Charge transfer with three strictly correlated electrons on 10 sites of a triangular lattice

A finite lattice model has three electrons, at most two per site. Along two unit vectors at 60°, the sites are A (4,0), B (2,1), C (4,1), D (2,2), E (3,2), F (0,3), G (1,3), H (2,3), J (1,4), K (2,4):

       A
    B   C
     D E
  F G H
     J K

The Coulomb pair energy 60/r is rounded to w = 60, 35, 30, 23, 20, 17, 17 at squared distances r² = 1, 3, 4, 7, 9, 12, 13. A pair on one site has w = 90. For 0 ≤ x ≤ 0.6 the mean occupations are ρ = A x, B 0.2, C 0.1 + x, D 0.7 − x, E 0.6 − x, F 0.1, G 0.4, H 0.6 − x, J 0.2, K 0.1 + x. A plan is a mixture of configurations (lists of occupied sites) with these means, and V(x) is the least mean repulsion of any plan.

The pair energies are
   A  B  C  D  E  F  G  H  J  K
A 90 35 60 30 35 17 20 23 17 17
B    90 30 60 35 30 35 30 23 20
C       90 35 60 17 23 30 20 23
D          90 60 35 60 60 35 30
E             90 23 35 60 30 35
F                90 60 30 35 23
G                   90 60 60 35
H                      90 60 60
J                         90 60
K                            90

Lower bounds. For a potential u on the sites, let c be the least of repulsion minus summed u over the 210 configurations. Averaging over a plan gives V(x) ≥ c + Σ u_i ρ_i(x), a line of slope u_A + u_C + u_K − u_D − u_E − u_H. Each u below is optimal at the stated x, and a configuration that attains c is in brackets.
1. At x = 0, u = (0, 37, 12, 92, 67, 12, 67, 92, 37, 37) has c = 113 − 184 = −71 (ADH) and Σuρ = 207.5 − 202x, so V ≥ 136.5 − 202x.
2. At x = 0.6, u = (34, 10, 43, 23, 28, 0, 18, 26, 12, 12) has c = 103 − 95 = 8 (ACG) and Σuρ = 65.6 + 12x, so V ≥ 73.6 + 12x.
3. Lines 1 and 2 cross at x ≈ 0.29, where u = (0, 22, 10, 55, 38, 9, 45, 58, 25, 22) has c = 113 − 113 = 0 (ADH) and Σuρ = 127.6 − 119x, so V ≥ 127.6 − 119x.
4. Lines 1 and 3 cross at x ≈ 0.11, where u = (0, 30, 12, 67, 47, 12, 49, 67, 32, 30) has c = 113 − 134 = −21 (ADH) and Σuρ = 152.7 − 139x, so V ≥ 131.7 − 139x.
5. Lines 2 and 3 cross at x ≈ 0.41, where u = (7, 13, 16, 30, 31, 0, 25, 34, 17, 13) has c = 77 − 50 = 27 (ADK) and Σuρ = 78.9 − 59x, so V ≥ 105.9 − 59x.
6. Lines 1 and 4 cross at x ≈ 0.08, where u = (0, 32, 12, 82, 62, 12, 62, 82, 32, 32) has c = 113 − 164 = −51 (ADH) and Σuρ = 187 − 182x, so V ≥ 136 − 182x.
7. Lines 3 and 4 cross at x ≈ 0.21, where u = (0, 25, 12, 60, 42, 12, 47, 62, 27, 25) has c = 113 − 122 = −9 (ADH) and Σuρ = 138.5 − 127x, so V ≥ 129.5 − 127x.
8. Lines 3 and 5 cross at x ≈ 0.36, where u = (0, 15, 9, 41, 33, 2, 36, 45, 19, 15) has c = 77 − 56 = 21 (ADK) and Σuρ = 99.3 − 95x, so V ≥ 120.3 − 95x.
9. Lines 2 and 5 cross at x ≈ 0.45, where u = (35, 13, 44, 26, 31, 0, 21, 30, 13, 13) has c = 103 − 100 = 3 (ACG) and Σuρ = 74.1 + 5x, so V ≥ 77.1 + 5x.
10. Lines 4 and 7 cross at x ≈ 0.18, where u = (0, 28, 12, 63, 45, 12, 47, 65, 30, 28) has c = 113 − 128 = −15 (ADH) and Σuρ = 145.7 − 133x, so V ≥ 130.7 − 133x.
11. Lines 3 and 7 cross at x ≈ 0.24, where u = (0, 24, 11, 58, 40, 11, 46, 60, 26, 24) has c = 113 − 118 = −5 (ADH) and Σuρ = 133.6 − 123x, so V ≥ 128.6 − 123x.
12. Lines 3 and 8 cross at x ≈ 0.30, where u = (0, 15, 8.5, 41.5, 33, 2, 36.5, 46, 19.5, 15) has c = 77 − 56.5 = 20.5 (ADK) and Σuρ = 100.5 − 97x, so V ≥ 121 − 97x.

Upper bounds. At both ends, and wherever the highest line changes, a plan attains it:
x = 0: 0.2 DEJ + 0.1 BEH + 0.1 BGH + 0.1 CDH + 0.1 DEG + 0.1 DEH + 0.1 DFH + 0.1 DGK + 0.1 EGH costs 0.2·125 + 0.1·125 + 0.1·125 + 0.1·125 + 0.1·155 + 0.1·180 + 0.1·125 + 0.1·125 + 0.1·155 = 136.5.
Lines 1 and 6, x = 0.5/20 = 0.025: 0.2 DEJ + 0.15 BEH + 0.125 CDH + 0.125 DGK + 0.125 EGH + 0.1 DEG + 0.1 DFH + 0.05 BGH + 0.025 ADH costs 0.2·125 + 0.15·125 + 0.125·125 + 0.125·125 + 0.125·155 + 0.1·155 + 0.1·125 + 0.05·125 + 0.025·113 = 131.45.
Lines 6 and 4, x = 4.3/43 = 0.1: 0.2 CDH + 0.2 DEJ + 0.2 EGK + 0.1 ADH + 0.1 BEG + 0.1 BGH + 0.1 DFH costs 0.2·125 + 0.2·125 + 0.2·105 + 0.1·113 + 0.1·105 + 0.1·125 + 0.1·125 = 117.8.
Lines 4 and 10, x = 1/6: 4/15 EGK + 1/6 ADH + 2/15 CDH + 2/15 CDJ + 0.1 BEG + 0.1 DFH + 1/15 BEJ + 1/30 BGH costs (4/15)·105 + (1/6)·113 + (2/15)·125 + (2/15)·90 + 0.1·105 + 0.1·125 + (1/15)·88 + (1/30)·125 = 1628/15.
Lines 10 and 7, x = 1.2/6 = 0.2: 0.3 EGK + 0.2 ADH + 0.2 CDJ + 0.1 BCH + 0.1 BEG + 0.1 DFH costs 0.3·105 + 0.2·113 + 0.2·90 + 0.1·90 + 0.1·105 + 0.1·125 = 104.1.
Lines 7 and 11, x = 0.9/4 = 0.225: 0.275 EGK + 0.225 ADH + 0.2 CDJ + 0.1 BEG + 0.05 BFH + 0.05 CDK + 0.05 CFH + 0.025 BCH + 0.025 BGH costs 0.275·105 + 0.225·113 + 0.2·90 + 0.1·105 + 0.05·90 + 0.05·88 + 0.05·77 + 0.025·90 + 0.025·125 = 100.925.
Lines 11 and 3, x = 1/4 = 0.25: 0.25 EGK + 0.2 CDJ + 0.15 ADH + 0.1 ADK + 0.1 BEG + 0.1 CFH + 0.05 BCH + 0.05 BGH costs 0.25·105 + 0.2·90 + 0.15·113 + 0.1·77 + 0.1·105 + 0.1·77 + 0.05·90 + 0.05·125 = 97.85.
Lines 3 and 12, x = 6.6/22 = 0.3: 0.2 ADK + 0.2 CDJ + 0.2 EGK + 0.1 AGH + 0.1 BCH + 0.1 BEG + 0.1 CFH costs 0.2·77 + 0.2·90 + 0.2·105 + 0.1·103 + 0.1·90 + 0.1·105 + 0.1·77 = 91.9.
Lines 12 and 8, x = 0.7/2 = 0.35: 0.2 CDJ + 0.15 ADK + 0.15 AGK + 0.15 BCH + 0.15 EGK + 0.1 CFH + 0.05 AEG + 0.05 BEG costs 0.2·90 + 0.15·77 + 0.15·72 + 0.15·90 + 0.15·105 + 0.1·77 + 0.05·90 + 0.05·105 = 87.05.
Lines 8 and 5, x = 14.4/36 = 0.4: 0.2 ADK + 0.2 CGK + 0.1 AEG + 0.1 AGK + 0.1 BCH + 0.1 BEJ + 0.1 CDJ + 0.1 CFH costs 0.2·77 + 0.2·81 + 0.1·90 + 0.1·72 + 0.1·90 + 0.1·88 + 0.1·90 + 0.1·77 = 82.3.
Lines 5 and 9, x = 28.8/64 = 0.45: 0.25 ADK + 0.25 CGK + 0.15 BCJ + 0.1 AEG + 0.1 CFH + 0.05 AEJ + 0.05 AGK + 0.05 BCH costs 0.25·77 + 0.25·81 + 0.15·73 + 0.1·90 + 0.1·77 + 0.05·82 + 0.05·72 + 0.05·90 = 79.35.
Lines 9 and 2, x = 3.5/7 = 0.5: 0.2 ADK + 0.2 CGK + 0.1 ACG + 0.1 AEJ + 0.1 AGK + 0.1 BCJ + 0.1 BCK + 0.1 CFH costs 0.2·77 + 0.2·81 + 0.1·103 + 0.1·82 + 0.1·72 + 0.1·73 + 0.1·73 + 0.1·77 = 79.6.
x = 0.6: 0.2 ACJ + 0.2 AGK + 0.2 BCK + 0.1 ACG + 0.1 ADK + 0.1 CFK + 0.1 CGK costs 0.2·97 + 0.2·72 + 0.2·73 + 0.1·103 + 0.1·77 + 0.1·63 + 0.1·81 = 80.8.
Mixing neighbouring plans attains it in between, so V is exact throughout. Its greatest sag below its end-to-end chord is 17.07, and relative to that the largest gap was 91% with 2 lines, 18% with 3 or 4, 8.1% with 5 to 7, 1.8% with 8, 0.59% with 9 and 0.54% with 10 or 11.

At a kink two potentials are optimal, so their difference stops a combination of counts n from fluctuating:
x | slope | in every optimal plan
0.025 | −202 → −182 | n(ACF) − n(DH) = −1
0.1 | −182 → −139 | 15n(DEH) + 13n(G) + 2n(BK) = 30, and also n(DEGH) = 2
1/6 | −139 → −133 | n(ACF) − n(D) = 0
0.2 | −133 → −127 | n(ACFG) = 1
0.225 | −127 → −123 | n(A) − n(DEH) = −1
0.25 | −123 → −119 | 2n(A) + n(CGJ) − n(D) = 1, and also n(ACG) = 1
0.3 | −119 → −97 | 14n(A) + 11n(C) + 4n(E) + 3n(J) − 3n(G) − 10n(H) − 13n(D) = 1, and also n(ACE) = 1
0.35 | −97 → −95 | n(C) − n(DGJ) − 2n(H) = −1
0.4 | −95 → −59 | n(AC) − n(DGH) = 0
0.45 | −59 → 5 | 8n(AC) + n(BEFK) = 9
0.5 | 5 → 12 | 3n(F) + 2n(ACJK) − n(H) = 4, and also n(ACFJK) = 2
For any bias b between −59 and 5, V(x) − bx is least at x = 0.45.